Proving Temple's hypothesis for ¹A₁, ³B₂ and ¹B₂ in He₂H₃⁵⁺ (fan of three triangles, R = 1.5 bohr)

Two electrons move in the continuum around fixed nuclei: H(2), He(1), He(2) and H(3) follow each other at steps of 60° on a circle of radius R about H(1), where R = 1.5. In atomic units Ĥ = h₁ + h₂ + 1/r₁₂, with h = −∇²/2 − 1/r_H(1) − 1/r_H(2) − 2/r_He(1) − 2/r_He(2) − 1/r_H(3). Energies omit the nuclear repulsion, 2·1/1.5 + 4·2/1.5 + 4/1.5 + 2·2/2.598 + 1/3 ≈ 11.206. The point group is C2v, with H(1) at (0, 0, −0.74), H(2) at (0, 1.50, −0.74) and He(1) at (0, 0.75, 0.56) and the others placed by symmetry. In each of the sectors ¹A₁ (totally symmetric), ³B₂ (transforming like y) and ¹B₂, the levels are E₀ ≤ E₁ ≤ …, with each multiplet counted once. How much repulsion must a bound on E₁ keep for Temple's inequality to bound E₀?

Bounds are rounded outwards (lower ones and ρ down, upper ones up). Gaps and widths come from the printed numbers, and the gaps are rounded up.

For a normalized ψ of K symmetrized correlated Gaussians, λ = ⟨Ĥ⟩ is an upper bound and r = (Ĥ − λ)ψ is the residual. If λ < ρ ≤ E₁, then (Ĥ − E₀)(Ĥ − ρ) ≥ 0, which gives Temple's E₀ ≥ λ − ‖r‖²/(ρ − λ). Even with half its kinetic energy, h is certified to stay above −8. So with T the electrons' kinetic energy and any s > 0, Ĥ + c ≥ (T + s)/2 for c = 16 + s/2. Dividing the product by Ĥ + c discounts the residual's short wavelengths, and gives the weighted bound E₀ ≥ λ − μ(ρ + c)/(ρ − λ) for a certified μ ≥ 2⟨r|(T + s)⁻¹|r⟩. Both norms are rounded up far enough to cover the rounding of λ.

The states of h below −1.16 are counted by the eigenvalues above 1 of its Birman–Schwinger kernel. Expanding that in 1925 Sturmians, with a bound on the rest, shows that eigenvalue number 29 is at most 0.977, so there are only 28: 12×a₁ + 7×b₂ + 6×b₁ + 3×a₂. Gaussian orbitals |i⟩ approximate those, and 4×a₁ + a₂ + b₂ + b₁ more allow for correlation. Bounds on their residuals prove h ≥ Σ eᵢ|i⟩⟨i| − 1.16(1 − P), where P projects on all 35. These are the main ones used below, with their radius about the centre of charge, their mean inverse distance from each kind of centre (which shows where they sit) and their e:

orbital | √⟨r²⟩ | ⟨1/r_H(1)⟩ | ⟨1/r_H(2)⟩ | ⟨1/r_He(1)⟩ | e
1a₁ | 1.04 | 0.83 | 0.56 | 1.33 | −5.472
1b₂ | 1.24 | 0.68 | 0.59 | 1.39 | −4.573
2a₁ | 1.34 | 1.27 | 0.67 | 0.78 | −3.812
2b₂ | 1.8 | 0.68 | 0.87 | 0.69 | −3.010
3a₁ | 1.9 | 0.75 | 0.74 | 0.65 | −2.887
3b₂ | 2.5 | 0.46 | 0.43 | 0.57 | −2.118
6a₁ | 2.6 | 0.61 | 0.43 | 0.48 | −1.976
7a₁ | 2.3 | 0.52 | 0.56 | 0.56 | −1.799
4b₂ | 2.7 | 0.46 | 0.48 | 0.45 | −1.644
5b₂ | 3.1 | 0.42 | 0.41 | 0.43 | −1.547

Without repulsion a configuration has its bare energy, the sum of its e. A state with an electron outside P is only known to lie above −5.472 − 1.16 = −6.632, a ceiling on every bound from these orbitals. Bazley's projection restores part of the repulsion: by Cauchy–Schwarz, 1/r₁₂ is at least the operator that is (Q r₁₂ Q)⁻¹ on a set Q of configurations and 0 elsewhere, so that replacement lowers every level. A bound is set either by an eigenvalue of the matrix inside Q or by something left outside. Q starts from the lowest two configurations. Each later step adds the lowest one outside if that holds the bound down, and otherwise the one that gains most at that step. The first few give a certificate: with their bare energies D on a diagonal and a rounded matrix M ≥ Q r₁₂ Q, completing squares in D + M⁻¹ − x leaves as many negative ones as there are eigenvalues below x. That is done with the exact M⁻¹ and shown rounded, without terms under 0.0005, and rounding M and x can leave it a little below the table's row for the same configurations. The conclusions use each table's last row, and not these short certificates. Each table also shows how far below λ the two bounds on E₀ fall with that ρ, rounded up.

¹A₁ has 16·17/2 (a₁⊗a₁) + 8·9/2 (b₂⊗b₂) + 7·8/2 (b₁⊗b₁) + 4·5/2 (a₂⊗a₂) = 210 configurations. With K = 256 (100 s), λ = −9.9965397, ‖r‖² = 0.107, s = 2, c = 17 and μ = 1.04×10⁻⁵.

added to Q | its bare energy | ρ set by | ρ | ρ − λ | Temple gap | weighted gap
nothing |  | 1a₁ 2a₁ | −9.284 | 0.7125397 | 0.151 | 0.0001127
(1a₁)² | −5.472 − 5.472 = −10.944 | 1a₁ 2a₁ | −9.284 | 0.7125397 | 0.151 | 0.0001127
1a₁ 2a₁ | −5.472 − 3.812 = −9.284 | (1b₂)² | −9.146 | 0.8505397 | 0.126 | 0.0000961
(1b₂)² | −4.573 − 4.573 = −9.146 | Q's matrix | −8.617 | 1.3795397 | 0.0776 | 0.0000632
1a₁ 6a₁ | −5.472 − 1.976 = −7.448 | Q's matrix | −8.604 | 1.3925397 | 0.0769 | 0.0000628
1b₂ 2b₂ | −4.573 − 3.010 = −7.583 | Q's matrix | −8.597 | 1.3995397 | 0.0765 | 0.0000625
(2a₁)² | −3.812 − 3.812 = −7.624 | Q's matrix | −8.592 | 1.4045397 | 0.0762 | 0.0000623
all 210 |  | Q's matrix | −8.548 | 1.4485397 | 0.0739 | 0.0000607

Dropping the repulsion already gives ρ > λ. For the first three, with x = −8.618:

rows of M | rows of M⁻¹, to four decimals | diagonal of D + M⁻¹ − x
1.259  −0.129  −0.342 | 0.8565  0.0805  0.1987 | −1.4695
−0.129  1.499  −0.051 | 0.0805  0.6754  0.0414 | 0.0094
−0.342  −0.051  1.495 | 0.1987  0.0414  0.7158 | 0.1878

The quadratic form is about −1.470(v₁ − 0.055v₂ − 0.135v₃)² + 0.215(v₃ + 0.244v₂)² + 0.0011v₂². Outside Q nothing is below 1a₁ 3a₁ at −8.359, so E₁ ≥ −8.618, against the table's −8.617.

³B₂ has 16·8 (a₁⊗b₂) + 7·4 (b₁⊗a₂) = 156 configurations. With K = 256 (98 s), λ = −9.4024090, ‖r‖² = 0.0853, s = 5, c = 18.5 and μ = 6.09×10⁻⁶.

added to Q | its bare energy | ρ set by | ρ | ρ − λ | Temple gap | weighted gap
nothing |  | 1a₁ 2b₂ | −8.482 | 0.9204090 | 0.0927 | 0.0000663
1a₁ 1b₂ | −5.472 − 4.573 = −10.045 | 1a₁ 2b₂ | −8.482 | 0.9204090 | 0.0927 | 0.0000663
1a₁ 2b₂ | −5.472 − 3.010 = −8.482 | 1b₂ 2a₁ | −8.385 | 1.0174090 | 0.0839 | 0.0000606
1b₂ 2a₁ | −4.573 − 3.812 = −8.385 | Q's matrix | −7.992 | 1.4104090 | 0.0605 | 0.0000454
1a₁ 5b₂ | −5.472 − 1.547 = −7.019 | Q's matrix | −7.987 | 1.4154090 | 0.0603 | 0.0000453
1a₁ 4b₂ | −5.472 − 1.644 = −7.116 | Q's matrix | −7.983 | 1.4194090 | 0.0601 | 0.0000452
1b₂ 7a₁ | −4.573 − 1.799 = −6.372 | Q's matrix | −7.981 | 1.4214090 | 0.0601 | 0.0000451
all 156 |  | Q's matrix | −7.963 | 1.4394090 | 0.0593 | 0.0000446

Dropping the repulsion already gives ρ > λ. For the first three, with x = −7.993:

rows of M | rows of M⁻¹, to four decimals | diagonal of D + M⁻¹ − x
1.736  −0.172  0.065 | 0.5814  0.0478  −0.0170 | −1.4706
−0.172  2.039  −0.147 | 0.0478  0.4973  0.0388 | 0.0083
0.065  −0.147  1.806 | −0.0170  0.0388  0.5575 | 0.1655

The quadratic form is about −1.471(v₁ − 0.033v₂ + 0.012v₃)² + 0.166(v₃ + 0.231v₂)² + 0.0010v₂². Outside Q nothing is below 1a₁ 3b₂ at −7.590, so E₁ ≥ −7.993, against the table's −7.992.

¹B₂ has 16·8 (a₁⊗b₂) + 7·4 (b₁⊗a₂) = 156 configurations. With K = 256 (100 s), λ = −8.886427, ‖r‖² = 0.139, s = 5, c = 18.5 and μ = 1.48×10⁻⁵.

added to Q | its bare energy | ρ set by | ρ | ρ − λ | Temple gap | weighted gap
nothing |  | 1a₁ 2b₂ | −8.482 | 0.404427 | 0.344 | 0.000367
1a₁ 1b₂ | −5.472 − 4.573 = −10.045 | 1a₁ 2b₂ | −8.482 | 0.404427 | 0.344 | 0.000367
1a₁ 2b₂ | −5.472 − 3.010 = −8.482 | 1b₂ 2a₁ | −8.385 | 0.501427 | 0.278 | 0.000299
1b₂ 2a₁ | −4.573 − 3.812 = −8.385 | Q's matrix | −8.012 | 0.874427 | 0.159 | 0.000178
1b₂ 3a₁ | −4.573 − 2.887 = −7.460 | Q's matrix | −8.008 | 0.878427 | 0.159 | 0.000177
1a₁ 5b₂ | −5.472 − 1.547 = −7.019 | Q's matrix | −8.004 | 0.882427 | 0.158 | 0.000177
2b₂ 3a₁ | −3.010 − 2.887 = −5.897 | Q's matrix | −8.002 | 0.884427 | 0.158 | 0.000176
all 156 |  | Q's matrix | −7.987 | 0.899427 | 0.155 | 0.000173

Dropping the repulsion already gives ρ > λ. For the first three, with x = −8.013:

rows of M | rows of M⁻¹, to four decimals | diagonal of D + M⁻¹ − x
1.052  −0.202  −0.138 | 0.9872  0.1198  0.1038 | −1.0448
−0.202  2.000  −0.387 | 0.1198  0.5368  0.1275 | 0.0678
−0.138  −0.387  1.759 | 0.1038  0.1275  0.6047 | 0.2327

The quadratic form is about −1.045(v₁ − 0.115v₂ − 0.099v₃)² + 0.243(v₃ + 0.574v₂)² + 0.0015v₂². Outside Q nothing is below 1a₁ 3b₂ at −7.590, so E₁ ≥ −8.013, against the table's −8.012.

Below, E₀ is enclosed by λ and the smallest gap. Separate Ritz calculations bound E₁ from above. The width of E₀'s enclosure is given relative to the ionization energy (the ion's ground energy, from a separate trial function, less this level's upper bound: −5.468 + 9.996 = 4.528 for ¹A₁, −5.468 + 9.402 = 3.934 for ³B₂, −5.468 + 8.886 = 3.418 for ¹B₂).

sector | leading configurations of E₀ → E₁ (uncertified) | E₀ | width | E₁ | E₁ − E₀
¹A₁ | (1a₁)² (95%) → 1a₁ 2a₁ (86%) | [−9.9966004, −9.9965397] | 0.0013% | [−8.548, −8.501] | [1.448, 1.496]
³B₂ | 1a₁ 1b₂ (99%) → 1a₁ 2b₂ (92%) | [−9.4024536, −9.4024090] | 0.0011% | [−7.963, −7.934] | [1.439, 1.469]
¹B₂ | 1a₁ 1b₂ (94%) → 1a₁ 2b₂ (66%) | [−8.886600, −8.886427] | 0.0051% | [−7.987, −7.961] | [0.899, 0.926]

The second Ritz value of ψ's Gaussians, −7.928 in ³B₂ and −7.950 in ¹B₂, is above E₁ and would be a false ρ. The lowest triplet is ³B₂, as the same methods give ³A₁ ≥ −8.684, ³B₁ ≥ −7.966 and ³A₂ ≥ −7.253.